Two strictly correlated electrons in a harmonic wire

On a continuous line, ρ is the density of oscillator levels of unit length, occupied by 2 in n = 0. Pairs at distance d repel with w = exp(−d/4). V is the least mean repulsion of any plan, a joint distribution of the two positions with density ρ.

Bounds on the repulsion are rounded outwards (lower ones down, upper ones up). Gaps come from the printed numbers.

Let N(x) be the mean number to the left of x. For falling, convex w, Seidl's plan is optimal (Colombo, De Pascale and Di Marino): draw t uniformly from (0, 1), and put the electrons where N(x) = t and t + 1. It keeps the count in every interval as steady as whole numbers allow. Here the electrons' territories meet at x = 0.00.

To bound its energy, cut t into K equal slices. Since w is convex, a pair's mean repulsion in a slice is at least w at its mean distance (Jensen), and at most the chord of w there, drawn across all distances that the positions' ranges allow (w at the least, if they are unbounded). For K = 5, with the chords from unrounded positions:
t | ranges of the positions | mean positions | repulsion ≥ | ≤
0 to 0.2 | −∞ to −0.91, 0.00 to 0.18 | −1.24, 0.09 | 0.717 | 0.798
0.2 to 0.4 | −0.91 to −0.60, 0.18 to 0.37 | −0.74, 0.27 | 0.776 | 0.779
0.4 to 0.6 | −0.60 to −0.37, 0.37 to 0.60 | −0.479, 0.479 | 0.787 | 0.789
0.6 to 0.8 | −0.37 to −0.18, 0.60 to 0.91 | −0.27, 0.74 | 0.776 | 0.779
0.8 to 1 | −0.18 to 0.00, 0.91 to ∞ | −0.09, 1.24 | 0.717 | 0.798

Averaging over the slices, with the last upper bound standing for V in gap/V:
K | V ≥ | V ≤ | gap/V | time
1 | 0.754 | 1.000 | 33% | <0.01 s
2 | 0.754 | 0.888 | 18% | <0.01 s
5 | 0.7546 | 0.7886 | 4.5% | <0.01 s
20 | 0.7552 | 0.7604 | 0.69% | 0.02 s
100 | 0.75535 | 0.75608 | 0.097% | 0.09 s
500 | 0.755373 | 0.755486 | 0.015% | 0.4 s

The dual certificate is the Kantorovich potential u, whose slope at x is the leftward force from the other electron when one is at x. With u(−∞) = 0, uncertified and from unrounded positions:
x | ρ | N(x) | the other | u′ | u
−1.75 | 0.053 | 0.013 | 0.0 | 0.161 | 0.646
−1.5 | 0.12 | 0.034 | 0.0 | 0.171 | 0.687
−1.25 | 0.24 | 0.077 | 0.1 | 0.180 | 0.731
−1 | 0.42 | 0.157 | 0.1 | 0.188 | 0.777
−0.75 | 0.64 | 0.289 | 0.3 | 0.194 | 0.825
−0.5 | 0.88 | 0.480 | 0.5 | 0.197 | 0.874
−0.25 | 1.1 | 0.724 | 0.8 | 0.194 | 0.923
0.25 | 1.1 | 1.276 | −0.8 | −0.194 | 0.923
0.5 | 0.88 | 1.520 | −0.5 | −0.197 | 0.874
0.75 | 0.64 | 1.711 | −0.3 | −0.194 | 0.825
1 | 0.42 | 1.843 | −0.1 | −0.188 | 0.777
1.25 | 0.24 | 1.923 | −0.1 | −0.180 | 0.731
1.5 | 0.12 | 1.966 | 0.0 | −0.171 | 0.687
1.75 | 0.053 | 1.987 | 0.0 | −0.161 | 0.646